Charge transfer with three strictly correlated electrons on 7 sites of a simple cubic lattice

A finite lattice model has three electrons, at most one per site. The sites are A (0,0,0), B (1,0,0), C (5,0,0), D (3,0,1), E (4,0,1), F (5,0,1), G (3,1,1). The Coulomb pair energy 36/r is rounded to w = 36, 25, 18, 16, 15, 11, 11, 9, 9, 7, 7 at squared distances r² = 1, 2, 4, 5, 6, 10, 11, 16, 17, 25, 26. For 0 ≤ x ≤ 0.7 the mean occupations are ρ = A 0.5, B x, C x, D 0.4, E 0.5, F 0.9 − x, G 0.7 − x. A plan is a mixture of configurations (lists of occupied sites) with these means, and V(x) is the least mean repulsion of any plan.

The pair energies are
   B C  D  E  F  G
A 36 7 11  9  7 11
B    9 16 11  9 15
C      16 25 36 15
D         36 18 36
E            36 25
F               16

Lower bounds. For a potential u on the sites, let c be the least of repulsion minus summed u over the 35 configurations. Averaging over a plan gives V(x) ≥ c + Σ u_i ρ_i(x), a line of slope u_B + u_C − u_F − u_G. Each u below is optimal at the stated x, and a configuration that attains c is in brackets.
1. At x = 0, u = (0, 6, 20, 36, 43, 32, 34) has c = 36 − 68 = −32 (ADF) and Σuρ = 88.5 − 40x, so V ≥ 56.5 − 40x.
2. At x = 0.7, u = (12, 19, 1, 3, 7, 3, 0) has c = 56 − 38 = 18 (ABE) and Σuρ = 13.4 + 17x, so V ≥ 31.4 + 17x.
3. Lines 1 and 2 cross at x ≈ 0.44, where u = (0, 6, 20, 28, 33, 22, 26) has c = 34 − 48 = −14 (ACD) and Σuρ = 65.7 − 22x, so V ≥ 51.7 − 22x.
4. Lines 1 and 3 cross at x ≈ 0.27, where u = (0, 6, 20, 28, 42, 31, 26) has c = 36 − 59 = −23 (ADF) and Σuρ = 78.3 − 31x, so V ≥ 55.3 − 31x.
5. Lines 2 and 3 cross at x ≈ 0.52, where u = (11, 17, 0, 8, 13, 2, 6) has c = 56 − 41 = 15 (ABE) and Σuρ = 21.2 + 9x, so V ≥ 36.2 + 9x.
6. Lines 1 and 4 cross at x ≈ 0.13, where u = (0, 6, 20, 29, 43, 32, 27) has c = 36 − 61 = −25 (ADF) and Σuρ = 80.8 − 33x, so V ≥ 55.8 − 33x.

Upper bounds. At both ends, and wherever the highest line changes, a plan attains it:
x = 0: 0.4 EFG + 0.3 ADF + 0.1 AEG + 0.1 AFG + 0.1 DFG costs 0.4·77 + 0.3·36 + 0.1·45 + 0.1·34 + 0.1·70 = 56.5.
Lines 1 and 6, x = 0.7/7 = 0.1: 0.4 ADF + 0.3 EFG + 0.1 AEG + 0.1 BFG + 0.1 CEG costs 0.4·36 + 0.3·77 + 0.1·45 + 0.1·40 + 0.1·65 = 52.5.
Lines 6 and 4, x = 0.5/2 = 0.25: 0.4 ADF + 0.25 CEG + 0.15 BEF + 0.1 AEG + 0.1 BFG costs 0.4·36 + 0.25·65 + 0.15·56 + 0.1·45 + 0.1·40 = 47.55.
Lines 4 and 3, x = 3.6/9 = 0.4: 0.4 ADF + 0.3 BCE + 0.1 AEG + 0.1 BFG + 0.1 CEG costs 0.4·36 + 0.3·45 + 0.1·45 + 0.1·40 + 0.1·65 = 42.9.
Lines 3 and 5, x = 15.5/31 = 0.5: 0.4 BCE + 0.3 ADF + 0.1 ACD + 0.1 AEG + 0.1 BFG costs 0.4·45 + 0.3·36 + 0.1·34 + 0.1·45 + 0.1·40 = 40.7.
Lines 5 and 2, x = 4.8/8 = 0.6: 0.4 BCE + 0.2 ACD + 0.2 ADF + 0.1 ABE + 0.1 BFG costs 0.4·45 + 0.2·34 + 0.2·36 + 0.1·56 + 0.1·40 = 41.6.
x = 0.7: 0.4 BCE + 0.2 ACD + 0.1 ABE + 0.1 ABF + 0.1 ADF + 0.1 BCD costs 0.4·45 + 0.2·34 + 0.1·56 + 0.1·52 + 0.1·36 + 0.1·41 = 43.3.
Mixing neighbouring plans attains it in between, so V is exact throughout. Its greatest sag below its end-to-end chord is 6.37, and relative to that the largest gap was 49% with 2 lines, 19% with 3, 10% with 4 and 3.7% with 5.

At a kink two potentials are optimal, so their difference stops a combination of counts n from fluctuating:
x | slope | in every optimal plan
0.1 | −40 → −33 | n(DG) = 1
0.25 | −33 → −31 | n(ABC) = 1
0.4 | −31 → −22 | n(EF) = 1
0.5 | −22 → 9 | n(AB) = 1
0.6 | 9 → 17 | n(B) − 6n(D) − 7n(EG) = −6, and also n(BD) = 1
For any bias b between −22 and 9, V(x) − bx is least at x = 0.5.